A one-dimensional cluster A₄B₂ with contact forces

The real line holds four bosons A of mass 1 and two bosons B of mass 1. H = Σpᵢ²/2mᵢ + Σgᵢⱼδ(xᵢ − xⱼ) over 15 pairs (ħ = 1), where g(AA) = 1, g(AB) = −4 and g(BB) = 1. Is A₄B₂ stable, and where is the bottom E of its spectrum?

Decimal bounds, including those on the margin of stability, are rounded outwards (lower ones down, upper ones up). Percentages come from the printed bounds.

A pair of reduced mass μ has the cusp exp(−κ|x|), with κ = −μg: κ(AA) = −1 × 1/2 = −1/2, κ(AB) = 4 × 1/2 = 2 and κ(BB) = −1 × 1/2 = −1/2. So AB is bound at −½ × 2 × 4 = −4.

Hall–Post: the internal kinetic energy is the sum of the pairs' relative ones with weights (mᵢ + mⱼ)/6, and each weight divides that pair's energy. Dropping the AA and BB repulsion leaves E ≥ −8 × 4/(1/3) = −96.

Barta: E is at least the least Hψ/ψ of any positive ψ. The product ψ of the 15 cusps cancels every δ, and decays in each gap at the rate a = Σκ of the pairs spanning it. With vᵢ = −∂ᵢ ln ψ/mᵢ, the nine orderings up to reflection have
ordering | a | v | Hψ/ψ = −Σ½mv² | probability
AAAABB | 5/2, 6, 21/2, 16, 15/2 | −5/2, −7/2, −9/2, −11/2, 17/2, 15/2 | −395/4 | 33/1757
AAABAB | 5/2, 6, 21/2, 6, 15/2 | −5/2, −7/2, −9/2, 9/2, −3/2, 15/2 | −235/4 | 88/1757
AAABBA | 5/2, 6, 21/2, 6, 5/2 | −5/2, −7/2, −9/2, 9/2, 7/2, 5/2 | −155/4 | 264/1757
AABAAB | 5/2, 6, 11/2, 6, 15/2 | −5/2, −7/2, 1/2, −1/2, −3/2, 15/2 | −155/4 | 24/251
AABABA | 5/2, 6, 11/2, 6, 5/2 | −5/2, −7/2, 1/2, −1/2, 7/2, 5/2 | −75/4 | 72/251
AABBAA | 5/2, 6, 11/2, 6, 5/2 | −5/2, −7/2, 1/2, −1/2, 7/2, 5/2 | −75/4 | 36/251
ABAAAB | 5/2, 6, 11/2, 6, 15/2 | −5/2, −7/2, 1/2, −1/2, −3/2, 15/2 | −155/4 | 24/251
ABAABA | 5/2, 6, 11/2, 6, 5/2 | −5/2, −7/2, 1/2, −1/2, 7/2, 5/2 | −75/4 | 36/251
BAAAAB | 15/2, 6, 11/2, 6, 15/2 | −15/2, 3/2, 1/2, −1/2, −3/2, 15/2 | −235/4 | 4/251
The least value, in AAAABB, proves E ≥ −395/4 = −98.7500. The probabilities go as 1/Πa, halved for AABBAA, ABAABA and BAAAAB with no separate mirror image, and averaging gives E ≤ −208895/7028 ≤ −29.7232.

The v need not be a gradient. Squaring ∂ᵢ + mᵢvᵢ proves E ≥ −max Σ½mv² whenever the separation speeds of two neighbours, before and after their exchange, add up to at least −2g: −2 for AA, 8 for AB and −2 for BB. The optimum rounds to this, with v reversed and negated in mirror images.
ordering | v | Σ½mv²
AAAABB | −0.81, −1.81, −2.81, −3.81, 5.11, 4.11 | 34.6743
AAABAB | −1.97, −2.97, −3.97, 1.89, 0.97, 6.04 | 34.72865
AAABBA | −2.24, −3.24, −4.24, 2.93, 1.93, 4.86 | 34.7111
AABAAB | −3.06, −4.06, −0.85, 1.29, 0.29, 6.41 | 34.703
AABABA | −3.54, −4.54, −0.52, 0.31, 3.19, 5.07 | 34.69535
AABBAA | −3.62, −4.62, 0.5, −0.5, 4.62, 3.62 | 34.6988
ABAAAB | −4.17, −3.35, 1.44, 0.44, −0.56, 6.19 | 34.75415
ABAABA | −4.73, −3.48, 0.5, −0.5, 3.48, 4.73 | 34.7333
BAAAAB | −5.68, 1.5, 0.5, −0.5, −1.5, 5.68 | 34.7624
In AABABA, for instance, AA has 2 × (−1) = −2, AB has 4.02 + 3.98 = 8 with ABAABA, BA has 0.83 + 7.17 = 8 with AAABBA, AB has 2.88 + 5.12 = 8 with AABBAA and BA has 1.88 + 6.12 = 8 with AABAAB. Hence E ≥ −34.7624.

For an upper bound, let the rate in a gap depend freely on the two groups that it separates: a = 3.6 for A–A₃B₂, 6.6 for B–A₄B, 7.1 for A₂–A₂B₂, 6.8 for AB–A₃B, 13.2 for B₂–A₄, 10.3 for A₃–AB₂ and 6.9 for A₂B–A₂B.
ordering | probability | v | Σ½mv² | contacts Σga
AAAABB | 0.0419 | −3.6, −3.5, −3.2, −2.9, 6.6, 6.6 | 65.49 | 3.6 + 7.1 + 10.3 − 52.8 + 6.6 = −25.2
AAABAB | 0.0813 | −3.6, −3.5, −3.2, 3.5, 0.2, 6.6 | 45.65 | 3.6 + 7.1 − 41.2 − 27.2 − 26.4 = −84.1
AAABBA | 0.1490 | −3.6, −3.5, −3.2, 3.5, 3.2, 3.6 | 35.45 | 3.6 + 7.1 − 41.2 + 6.8 − 14.4 = −38.1
AABAAB | 0.1214 | −3.6, −3.5, 0.2, 0.1, 0.2, 6.6 | 34.43 | 3.6 − 28.4 − 27.6 + 6.8 − 26.4 = −72
AABABA | 0.2225 | −3.6, −3.5, 0.2, 0.1, 3.2, 3.6 | 24.23 | 3.6 − 28.4 − 27.6 − 27.2 − 14.4 = −94
AABBAA | 0.1065 | −3.6, −3.5, 0.2, −0.2, 3.5, 3.6 | 25.25 | 3.6 − 28.4 + 6.9 − 28.4 + 3.6 = −42.7
ABAAAB | 0.1267 | −3.6, −3.2, −0.1, 0.1, 0.2, 6.6 | 33.41 | −14.4 − 27.2 + 6.9 + 6.8 − 26.4 = −54.3
ABAABA | 0.1161 | −3.6, −3.2, −0.1, 0.1, 3.2, 3.6 | 23.21 | −14.4 − 27.2 + 6.9 − 27.2 − 14.4 = −76.3
BAAAAB | 0.0346 | −6.6, −0.2, −0.1, 0.1, 0.2, 6.6 | 43.61 | −26.4 + 6.8 + 6.9 + 6.8 − 26.4 = −32.3
The unrounded entries give E ≤ −32.1966, and sums of 3, 8 and 24 such functions, which lack in–out correlation between identical particles, give −32.3111, −32.5032 and −32.6168 (1.1 s).

Against E ≤ −32.6168, relative gaps are 194% for Hall–Post, 203% for Barta and 6.4% for the unrounded v, whose bound is −34.7148 (20 ms). Dropping the AA repulsion lowers that to −44.414. Dropping the BB repulsion lowers that to −36.899. Uncertified, the optimum's multipliers (and the trial state) give probability 0.168 (0.216) to AABABA, 0.149 (0.150) to AAABBA and 0.126 (0.126) to ABAAAB, the trial state's three likeliest orderings, while ⟨δ⟩ is 1.33 (1.53) for AA, 2.48 (2.38) for AB and 2.03 (2.01) for BB.

The same bound on the fragments gives thresholds of at least −26.0833 for A + A₃B₂, at least −16.8845 for A₂ + A₂B₂, at least −15.3902 for A₂B + A₂B, at least −14.9184 for AB + A₃B, at least −13.6621 for B + A₄B, at least −7.6951 for A₃ + AB₂ and 0 for B₂ + A₄. So A₄B₂ is stable, by at least 6.5335, or about 20% of |E|.